The monomer–dimer gas on a two-dimensional net with coordination 6

The infinite net has sites A, B and C in each cell (r₁,r₂). The bonds are A–B, A–B(1,0), A–B(1,−1), A–C, A–C(0,−1), A–C(1,−1), B–B(0,1), B–C, C–C(0,1) and their translates, where a bare letter means cell 0. Dimers cover bonds, no two sharing a site, with activity z = 1. Bound the pressure p = lim (ln Z)/N per site.

Bounds are rounded outwards (lower ones down, upper ones up). Gaps and percentages come from the printed numbers.

By Heilmann–Lieb the matching polynomial's roots are real, with squares x ≤ 4(6 − 1) = 20. So p is the mean of g(x) = ½ ln(1 + x), whose derivatives alternate in sign. By Godsil, ⟨xᵏ⟩ counts closed walks of length 2k on the tree of self-avoiding paths.

From A, the paths of 1, 2, … steps number 6, 30, 142, 658, 2974, and the closed walks of 2, 4, … steps 6, 6² + 6×5 = 66, 6³ + 2×6×30 + 6×5² + 142 = 868, then 12446 and 187748.
From B or C, the paths of 1, 2, … steps number 6, 30, 142, 656, 2978, and the closed walks of 2, 4, … steps 6, 6² + 6×5 = 66, 6³ + 2×6×30 + 6×5² + 142 = 868, then 12444 and 187670.
With four rings of 3 bonds per cell, the mean first departs from that on the tree of all non-reversing paths at k = 3: 876 − 6×4/3 = 868.

For k = 0, 1, …, the moments mₖ = ⟨xᵏ⟩ begin 1, 6, 66, 868, 37334/3, 187696, 2926492, 140124520/3. The means of (20 − x)xᵏ begin 14, 54, 452, 14746/3, 183592/3, 827428.

A Gauss, Radau or Lobatto rule replaces the spectrum by a few weighted nodes with the same moments up to order K, fixing none, one or both ends of x's range as nodes. The others are the roots of a polynomial that is orthogonal under the weight which vanishes at those ends. The rule integrates a Hermite interpolant of g, whose remainder has one sign, so rules with a node at 0 give lower bounds and the others upper bounds.
K = 1: Lobatto gives (7/10) g(0) + (3/10) g(20), so p ≥ 0.456.
   Gauss gives g(6), so p ≤ 0.973.
K = 2: Radau gives (5/11) g(0) + (6/11) g(11), so p ≥ 0.677.
   Radau gives (98/113) g(27/7) + (15/113) g(20) ≈ 0.6853 + 0.2021, so p ≤ 0.888.
K = 3: Lobatto gives (853/2260) g(0) + 0.5547 g(226/27) + (213/3140) g(20) ≈ 0 + 0.6206 + 0.1033, so p ≥ 0.723.
   Gauss, from the roots of 15x² − 236x + 426, gives 0.6613 g(2.080) + 0.3387 g(13.65) ≈ 0.372 + 0.455, so p ≤ 0.827.
K = 4: Radau, from the roots of 213x² − 4345x + 16981, gives 0.2926 g(0) + 0.4769 g(5.269) + 0.2305 g(15.13) ≈ 0 + 0.438 + 0.320, so p ≥ 0.758.
   Radau, from the roots of 2559x² − 33305x + 45843, gives 0.5833 g(1.565) + 0.3797 g(11.45) + 0.03696 g(20) ≈ 0.275 + 0.479 + 0.056, so p ≤ 0.810.
K = 5: Lobatto, from the roots of 2331x² − 41298x + 133501, gives 0.25937 g(0) + 0.44580 g(4.254) + 0.27427 g(13.46) + 0.020556 g(20) ≈ 0 + 0.370 + 0.366 + 0.031, so p ≥ 0.767.
   Gauss, from the roots of 44721x³ − 1117200x² + 6789581x − 5820114, gives 0.4772 g(1.022) + 0.3547 g(7.957) + 0.1681 g(16.00) ≈ 0.168 + 0.389 + 0.238, so p ≤ 0.795.

Gaps are relative to the last row's midpoint, p ≈ 0.783, and K = 9 is skipped.
K | p ≥ | p ≤ | gap/p
6 | 0.775 | 0.791 | 2.0%
7 | 0.7781 | 0.7865 | 1.1%
8 | 0.7805 | 0.7852 | 0.60%
10 | 0.7819 | 0.7835 | 0.20%
11 | 0.78220 | 0.78308 | 0.11%
These rules and 11 exact moments took 2 s. The Mayer series begins 3 − 33/2 + 434/3 − 18667/12 ≈ −1424, with growing terms. At K = 8, knowing only x ≤ 40 gives p ≤ 0.7859, and having no ceiling p ≤ 0.7865, which multiply the gap by 1.1 and 1.3.

The covered share of the sites is ρ = ⟨zx/(1 + zx)⟩. Its derivatives in x alternate too, and the rules without the top node are Padé approximants. These are the first few.
ρ ≤ 6z/(1 + 6z) ≤ 0.8572
ρ ≥ 6z/(1 + 11z) = 0.5000
ρ ≤ (90z + 426z²)/(15 + 236z + 426z²) ≤ 0.7622
ρ ≥ (1278z + 12012z²)/(213 + 4345z + 16981z²) ≥ 0.6170
ρ ≤ (268326z + 3751614z² + 5820114z³)/(44721 + 1117200z + 6789581z² + 5820114z³) ≤ 0.7146
K = 11 gives 0.6769 ≤ ρ ≤ 0.6819. The Bethe approximation, which ignores rings, gives p ≈ 0.7850, and that lies 0.25% of p above the upper bound. As z → ∞, the upper rule for ½⟨ln x⟩ puts the entropy of close-packed dimers at most 0.5222 per site, where the Brègman–Kahn–Lovász bound ln(6!)/12 is 0.5483.